The dipole moment μ_z of 1-phenylpyrrole from energy bounds alone

1-Phenylpyrrole, C₁₀H₉N, has the SMILES c1ccc(-n2cccc2)cc1, whose order numbers its heavy atoms. It is held planar, with these (y, z) in Å and their images under y → −y: C1 (0, −3.19), C2 (−1.20, −2.48), C3 (−1.21, −1.09), C4 (0, −0.37), N5 (0, 1.05), C6 (1.12, 1.87), C7 (0.71, 3.18). Hydrogens lie on the outer bisectors, with C–H = 1.09 Å. Ĥ is the Coulomb Hamiltonian of 8 of its 12 valence π electrons (68 electrons in all are frozen) in 8 orbitals: π₃² π₄² π₅² π₆² of Hartree–Fock (RHF) in 6-31G, and the lowest 4 of the 5 virtual π combinations closest to the STO-3G space. Its rounded integrals define a finite-basis problem, not the continuum one. Energies are in mEh, with totals counted from E(RHF) = −438.184 Eh. The Fock levels are π₃ −388 (21% each on C7 and C8), π₄ −347 (26% each on C10 and C3), π₅ −301 (36% each on C6 and C9), π₆ −297, π₇ 198 (25% on C4), π₈ 226 (26% each on C11 and C2), π₉ 299 (20% each on C6 and C9) and π₁₀ 363 (36% each on C7 and C8). Percentages are uncertified weights of orbitals on atoms and, below, of vectors in excitations i → a of the RHF determinant (only the largest are listed).

ψ is the lowest of 900 ¹A₁ states (in C₂v), and A is the dipole moment μ_z, Σqz over all charges q, about the centre of nuclear charge (in D). Operators are projected on these states. Enclose ⟨A⟩ in ψ from the concavity of the lowest energy of Ĥ + λA, using a sharp floor under the second level and these trial states, found anew at each λ in fixed orbitals: configuration interaction truncated by excitation rank. Bounds are rounded outwards. Widths are taken from the printed bounds; other table entries, intermediate steps and diagnostics use unrounded values.

As exceptions, the worked example's bounds on ⟨A⟩, its δ, each λ* and ratios quoted in the text come from the printed numbers. The Ritz bound U is rounded up, and Temple's L down.

Shell by shell, RHF gives 7.011 (frozen electrons) − 2×2.926 (π₃) + 2×8.437 (π₄) − 2×10.275 (π₅) + 2×0.650 (π₆) ≈ −1.22. A's spectrum lies between A₋ = −81 and A₊ = 78. With ψ as a trial state, the lowest ¹A₁ level of Ĥ + λ(A + 1.2) obeys E₀(λ) ≤ E₀(0) + λ(⟨A⟩ + 1.2). So ⟨A⟩ is enclosed by a Ritz bound U ≥ E₀(0) and Temple's L = E − σ²/(β − E) ≤ E₀(±λ), where E and σ are a trial state's mean energy and spread. β is the second level (at λ = 0, 47% π₆ → π₇) rounded down, and is proved by an untimed Cholesky factorization after lifting the lowest state. λ is in mEh per D.

CISDT (289 functions) has U = −67.9. At λ = 10, L = −85.09 − 73.414²/(187 + 85.09) > −105.0, so ⟨A⟩ ≥ −1.2 + (−105.0 + 67.9)/10 ≈ −5.0. At λ = −10, L = −87.57 − 73.992²/(157 + 87.57) ≈ −110.0, so ⟨A⟩ ≤ −1.2 + (−67.9 + 110.0)/10 ≈ 3.1.
λ | E | σ | β | L | ⟨A⟩
−50 | −992.1 | 113 | −894 | −1122.1 | ≤ 19.9
−20 | −156.1 | 61.9 | −49 | −191.9 | ≤ 5.0
−10 | −87.6 | 74.0 | 157 | −110.0 | ≤ 3.1
−5 | −72.9 | 78.4 | 219 | −94.0 | ≤ 4.1
−2 | −68.8 | 79.6 | 232 | −89.9 | ≤ 9.8
0 | −68.0 | 79.8 | 235 | −89.0 | –
2 | −68.5 | 79.4 | 235 | −89.4 | ≥ −12.0
5 | −72.0 | 78.0 | 228 | −92.4 | ≥ −6.1
10 | −85.1 | 73.4 | 187 | −105.0 | ≥ −5.0
20 | −142.0 | 61.3 | 26 | −164.4 | ≥ −6.1
50 | −852.7 | 97.3 | −830 | −1270.6 | ≥ −25.3

Summed over excited states, the uncertified curvature −E₀″(0) is χ = 2×3.52²/308 (47% π₆ → π₇) + 2×3.27²/367 (35% π₆ → π₇) + 2×4.53²/415 (43% π₄ → π₈) + 2×3.78²/421 (25% π₃ → π₇) + … ≈ 0.344. If the uncertainty δ = U − L(0) = 21.1 and χ stayed constant, ±λ would give a width of 2δ/λ + χλ, which is least, 7.6, at λ* = √(42.2/0.344) ≈ 11. Of the actual 8.1, rounding aside, about 45% comes from curvature, 44% from the errors of L and the rest from the error of U.

For each trial space, trying round λ in a range set by λ*, the excitation gap and A's spread, and with the width in units of 0.0999, the distance from RHF's −1.2171 to the uncertified true −1.1172:
trial | dimension | ms each | δ | λ* | best λ tried | lower | upper | width
RHF | 1 | <0.1 | 240 | 37 | ±10 | −37 | 42 | 790
CISD | 81 | 0.6 | 22 | 11 | ±10 | −6 | 5 | 110
CISDT | 289 | 4 | 21 | 11 | ±10 | −5.0 | 3.1 | 81
CISDTQ | 611 | 25 | 0.84 | 2.2 | ±2 | −1.9 | −0.3 | 16
CISDTQ5 | 819 | 64 | 0.77 | 2.1 | ±2 | −1.9 | −0.3 | 16
CISDTQ56 | 891 | 79 | 0.0091 | 0.23 | ±0.2 | −1.20 | −1.03 | 1.7

From CISDT to CISDTQ56, δ shrinks 2300-fold and the width 48-fold. The RHF value, −1.217, is first excluded by CISDTQ56, and that proves that correlation in this space raises ⟨A⟩ by 0.01 to 0.19 D. ⟨A⟩ is negative, as CISDTQ is the first to prove. Of the uncertified shift, 0.100, changes of occupation (chiefly π₄ −0.050, π₅ −0.057, π₆ −0.047, π₇ +0.059 and π₈ +0.051) supply 0.257. The other −0.157 is off-diagonal, A_pq times the density matrix, with its largest terms from π₃–π₆ (2×9.68×(−0.00720) ≈ −0.14), π₇–π₉ (2×8.23×(−0.00646) ≈ −0.11) and π₄–π₈ (2×3.28×0.00950 ≈ 0.062).